Frustrating spins 1 on a 7-site fragment of the face-centred cubic lattice

All 7 sites have spin s = 1. H = Σ J Sᵢ·Sⱼ over 12 bonds:
J = 1 on 1–3, 1–5, 2–5, 2–6, 3–4, 4–5, 5–7, 6–7
J = x on 1–2, 1–4, 2–4, 5–6
As x rises from 0, bound the first point x* at which the ground state's total spin changes.

Bounds are rounded outwards (lower ones down, upper ones up), and the intercepts and slopes of the states' lines are rounded up. Percentages come from the printed bounds.

Write H = A + xB. For x ≤ 0, Lieb–Mattis applies to the sublattices {1,2,4,7} and {3,5,6}, of spins 4×1 = 4 and 3×1 = 3, so S = 1. Let E be the lowest energy with S = 1, and F that of the other 7 sectors. Certified diagonalization (<0.1 s) gives, at x = 0:
S | multiplets | energy ≥ | slope ⟨B⟩ ≤
0 | 36 | −9.385 | 1.239
1 | 91 | −10.690 | 3.512
2 | 105 | −9.324 | 3.642
3 | 84 | −7.419 | 3.560
4 | 49 | −4.859 | 3.557
The 3 sectors left out have energy ≥ −1.740.

Split B into solvable pieces, with S(…) summing spins:
  0.5 S(1,2,4)² ≥ 0
  S₅·S₆ ≥ −1×(1 + 1) = −2
Subtract the squares' s(s+1) terms, 1.5×2 = 3. So B ≥ −2 − 3 = −5. By Weyl, F ≥ −9.385 − 5x while E's state at x = 0 gives E ≤ −10.689 + 3.512x, so x* ≥ 1.304/8.512 ≥ 0.153.

E and F are concave, so they lie above their chords and below their states' lines ⟨A⟩ + x⟨B⟩. The spin holds while one of E's lines is under F's chords, and has changed once one of F's lines is under E's chords. A coarse scan first finds the spin changed at x = 0.5, so start there.
x = 0.5: E ≥ −9.17 with line −10.237 + 2.135x, and F ≥ −9.171 (S = 0) with line −9.076 − 0.187x.
  −10.237 + 2.135x minus F's chord is −0.852 at 0 and 0.0015 at 0.5, so x* ≥ 0.5×0.852/0.8535 ≥ 0.49.
x = 0.2: E ≥ −10.011 with line −10.659 + 3.244x, and F ≥ −9.219 (S = 0) with line −9.32 + 0.51x. That moves neither bound at this precision.
x = 0.4: E ≥ −9.412 with line −10.478 + 2.669x, and F ≥ −9.164 (S = 0) with line −9.184 + 0.051x. That moves neither bound at this precision.
x = 0.45: E ≥ −9.285 with line −10.377 + 2.43x, and F ≥ −9.165 (S = 0) with line −9.134 − 0.065x. That moves neither bound at this precision.
x = 0.48: E ≥ −9.2137 with line −10.2986 + 2.2605x, and F ≥ −9.1671 (S = 0) with line −9.1009 − 0.1377x. That moves neither bound at this precision.
x = 0.49: E ≥ −9.1914 with line −10.2688 + 2.199x, and F ≥ −9.1686 (S = 0) with line −9.089 − 0.1623x.
  −10.237 + 2.135x minus F's chord is −0.02225 at 0.49 and 0.0015 at 0.5, so x* ≥ 0.49 + 0.01×0.02225/0.02375 ≥ 0.4993.
  −9.089 − 0.1623x minus E's chord is 0.022873 at 0.49 and −0.00015 at 0.5, so x* ≤ 0.49 + 0.01×0.022873/0.023023 ≤ 0.5000.

So 0.4993 ≤ x* ≤ 0.5000. The width is 0.14% of the lower end, and Weyl's bound reached 31% of that end. To first order in x, S = 0 would cross at (−9.385 + 10.69)/(3.512 − 1.239) ≈ 0.574. Classical spins start to cant near 0.360. Further diagonalization finds a ground state with S = 0 at x = 0.501, 1 and 1.5; S = 1 at x = 2, 3, 5 and 10.